From D towards DQG, one inequality at a time: the thioformaldehyde radical anion (H₂CS⁻) with C–H1 at 1.3 Å, (5e, 5o)

The model geometry is planar C2v, with these bond lengths in Å: C–S 1.71; each C–H 1.10. Angle: H1–C–H2 115°. From there C–H1 is set to 1.3 Å, the pieces moving rigidly. H is the Coulomb Hamiltonian of 5 electrons in the 5 natural orbitals of a ²A″ CASSCF/cc-pVDZ solution, with 10 inner orbitals (8 a′, 2 a″) kept full. This finite model is defined by its integrals in double precision, and its lower bounds say nothing about the continuum.

Orbitals (Cs labels; main atomic weights):
1 (a′): σ(C–H2); H2 1s 46%, C 2p 33%
2 (a′): σ(C–H1); H1 1s 50%, C 2p 38%
3 (a″): π*(C–S); C 2p 79%, S 3p 18%
4 (a′): σ*(C–H1); H1 1s 46%, C 2p 26%
5 (a′): σ*(C–H2); H2 1s 48%, C 2p 35%

The determinant Φ with occupations |22100⟩ and unpaired spins up lies at −436.4919 hartree. E is H's lowest doublet eigenvalue, in millihartree (mEh) from there, and −E will be called the correlation energy. Starting from the D lower bound, how much does each short violated inequality of type Q or G buy?

Energy bounds are rounded outwards (lower ones down, upper ones up). The gaps and percentages that follow come from the printed numbers.

⟨H⟩ is linear in the one- and two-electron density matrices (the moments), so its minimum under conditions that every state obeys is a lower bound, here certified in interval arithmetic. The minimizing moments are called the optimum. With annihilators a, occupations n = a†a and their total N, ⟨B†B⟩ ≥ 0 for any linear combination B of monomials aa (D), a†a† (Q) or a†a (G). With S_z = S = 1/2, the sum rules are ⟨X(N↑ − 3)⟩ = ⟨X(N↓ − 2)⟩ = ⟨XS₊⟩ = 0 for X = 1 or a†a.

Full CI (35 ²A″ functions) gives a state Ψ with the leading weights |22100⟩ 0.969, |20120⟩ 0.015, |02102⟩ 0.0063, |21110⟩ 0.0029, |02111⟩ 0.0015, |12101⟩ 0.0013 and occupations 1.979, 1.963, 1.000, 0.038, 0.020. Ψ proves E ≤ −42.360 and is numerically exact, so a lower bound's gap to that is its own slack. D gives E ≥ −1299.8, a gap of 2968% of the correlation energy, and DQG gives E ≥ −43.239 (2.1%, in 0.2 s). Each step below finds a few monomials that expose a violation in the last optimum, imposes the condition on all their combinations (a small block of its matrix), and minimizes again. Progress is given as a share of the way from D to DQG. Moments are uncertified, and those of the D optimum include the occupations 2.461, 2.436, 0.002, 0.074, 0.027.

Step 1. The optimum violates G on orbitals 1 [σ(C–H2)] and 2 [σ(C–H1)]. For B = a†₂↑a₁↓, B†B = n₁↓(1−n₂↑) = n₁↓ − n₁↓n₂↑ has the mean 0.017 in Ψ, but −1.786 in that optimum. Then E ≥ −797.2, up by 502.6, and 40% of the way.

Step 2. The optimum violates G on orbitals 1 [σ(C–H2)] and 2 [σ(C–H1)]. For B = a†₁↑a₂↓, B†B = (1−n₁↑)n₂↓ = n₂↓ − n₁↑n₂↓ has the mean 0.009 in Ψ, but −1.500 in that optimum. Then E ≥ −550.2, up by 247.0, and 60% of the way.

Step 3. The optimum violates G on orbitals 1 [σ(C–H2)] and 2 [σ(C–H1)]. Take B₁ = a†₂↑a₁↓ and B₂ = a†₁↑a₂↓.
rounded mean of | Ψ | after step 2
B₁†B₁ = n₁↓(1−n₂↑) = n₁↓ − n₁↓n₂↑ | 0.017 | 0.000
B₂†B₂ = (1−n₁↑)n₂↓ = n₂↓ − n₁↑n₂↓ | 0.009 | 0.000
B₁†B₂ = a†₁↓a₂↑a†₁↑a₂↓ = −a†₁↑a†₁↓a₂↓a₂↑ | −0.002 | 1.633
In the last column B₁ has a mean square of about zero, which by Cauchy–Schwarz leaves no room for such a cross term. For B = B₁ − B₂, ⟨B†B⟩ = 0.000 + 0.000 − 2×1.633 = −3.266, against 0.030 in Ψ. Then E ≥ −474.9, up by 75.3, and 66% of the way.

Step 4. The optimum violates G on orbitals 1 [σ(C–H2)] and 2 [σ(C–H1)]. For B = a†₁↑a₂↑, B†B = (1−n₁↑)n₂↑ = n₂↑ − n₁↑n₂↑ has the mean 0.009 in Ψ, but −1.226 in that optimum. Then E ≥ −371.5, up by 103.4, and 74% of the way.

Step 5. The optimum violates Q on orbitals 1 [σ(C–H2)] and 2 [σ(C–H1)]. Take B₁ = a†₁↓a†₂↑ and B₂ = a†₂↑a†₂↓.
rounded mean of | Ψ | after step 4
B₁†B₁ = (1−n₁↓)(1−n₂↑) = 1 − n₁↓ − n₂↑ + n₁↓n₂↑ | 0.001 | 0.093
B₂†B₂ = (1−n₂↑)(1−n₂↓) = 1 − n₂↑ − n₂↓ + n₂↑n₂↓ | 0.016 | −0.005
B₁†B₂ = (1 − n₂↑)a†₂↓a₁↓ | 0.001 | −0.606
The last column's −0.005 for B₂ is already impossible, and the cross term makes it worse. For B = B₁ + B₂, ⟨B†B⟩ = 0.093 − 0.005 − 2×0.606 = −1.124, against 0.019 in Ψ. Then E ≥ −331.0, up by 40.5, and 77% of the way.

Step 6. The optimum violates G on orbitals 1 [σ(C–H2)], 2 [σ(C–H1)] and 4 [σ*(C–H1)]. Take B₁ = a†₂↑a₁↓ and B₂ = a†₄↑a₁↓.
rounded mean of | Ψ | after step 5
B₁†B₁ = n₁↓(1−n₂↑) = n₁↓ − n₁↓n₂↑ | 0.017 | 0.000
B₂†B₂ = n₁↓(1−n₄↑) = n₁↓ − n₁↓n₄↑ | 0.971 | −0.289
B₁†B₂ = −n₁↓a†₄↑a₂↑ | 0.024 | −0.856
The last column's −0.289 for B₂ is already impossible, and the cross term makes it worse. For B = B₁ + B₂, ⟨B†B⟩ = 0.000 − 0.289 − 2×0.856 = −2.001, against 1.036 in Ψ. Then E ≥ −297.8, up by 33.2, and 80% of the way.

Step 7. The optimum violates G on orbitals 1 [σ(C–H2)] and 4 [σ*(C–H1)]. For B = a†₁↑a₄↑, B†B = (1−n₁↑)n₄↑ = n₄↑ − n₁↑n₄↑ has the mean 0.002 in Ψ, but −0.425 in that optimum. Then E ≥ −283.8, up by 14.0, and 81% of the way.

Step 8. The optimum violates G on orbitals 1 [σ(C–H2)], 2 [σ(C–H1)] and 3 [π*(C–S)]. Take B₁ = a†₂↑a₃↑ and B₂ = a†₁↑a₃↑.
rounded mean of | Ψ | after step 7
B₁†B₁ = (1−n₂↑)n₃↑ = n₃↑ − n₂↑n₃↑ | 0.018 | 0.167
B₂†B₂ = (1−n₁↑)n₃↑ = n₃↑ − n₁↑n₃↑ | 0.010 | −0.123
B₁†B₂ = −n₃↑a†₁↑a₂↑ | 0.001 | 0.603
The last column's −0.123 for B₂ is already impossible, and the cross term makes it worse. For B = B₁ − B₂, ⟨B†B⟩ = 0.167 − 0.123 − 2×0.603 = −1.162, against 0.026 in Ψ. Then E ≥ −264.7, up by 19.1, and 82% of the way.

Step 9. The optimum violates Q on orbitals 1 [σ(C–H2)] and 2 [σ(C–H1)]. Take B₁ = a†₁↑a†₂↓ and B₂ = a†₁↑a†₁↓.
rounded mean of | Ψ | after step 8
B₁†B₁ = (1−n₁↑)(1−n₂↓) = 1 − n₁↑ − n₂↓ + n₁↑n₂↓ | 0.001 | 0.029
B₂†B₂ = (1−n₁↑)(1−n₁↓) = 1 − n₁↑ − n₁↓ + n₁↑n₁↓ | 0.008 | −0.058
B₁†B₂ = −(1 − n₁↑)a†₁↓a₂↓ | 0.001 | −0.468
The last column's −0.058 for B₂ is already impossible, and the cross term makes it worse. For B = B₁ + B₂, ⟨B†B⟩ = 0.029 − 0.058 − 2×0.468 = −0.965, against 0.011 in Ψ. Then E ≥ −234.5, up by 30.2, and 85% of the way.

Step 10. The optimum violates G on orbitals 1 [σ(C–H2)] and 2 [σ(C–H1)]. Take B₁ = a†₁↑a₁↓ and B₂ = a†₂↑a₁↓.
rounded mean of | Ψ | after step 9
B₁†B₁ = (1−n₁↑)n₁↓ = n₁↓ − n₁↑n₁↓ | 0.001 | 0.031
B₂†B₂ = n₁↓(1−n₂↑) = n₁↓ − n₁↓n₂↑ | 0.017 | 0.009
B₁†B₂ = −n₁↓a†₂↑a₁↑ | −0.001 | 0.389
In the last column the cross term's size exceeds the Cauchy–Schwarz limit √(0.031×0.009) = 0.017. For B = B₁ − B₂, ⟨B†B⟩ = 0.031 + 0.009 − 2×0.389 = −0.738, against 0.020 in Ψ. Then E ≥ −204.3, up by 30.2, and 87% of the way.

Some later steps, taken in the same way:
step | type | the block's lowest eigenvalue | E ≥ | of the way | gap over −E
15 | G | −0.16 | −168.0 | 90% | 297%
20 | Q | −0.12 | −152.7 | 91% | 260%
30 | G | −0.078 | −138.2 | 92% | 226%
40 | Q | −0.036 | −116.8 | 94% | 176%

At step 10, withdrawing the block of step 1, 2, 3, 4, 5, 6, 7, 8, 9 or 10 would cost under 0.1, under 0.1, 21.8, 63.6, 11.7, 22.4, 22.6, 5.9, 34.8 or 30.2 mEh. After step 40, the whole matrices still have an eigenvalue of −0.10 in Q and −0.25 in G.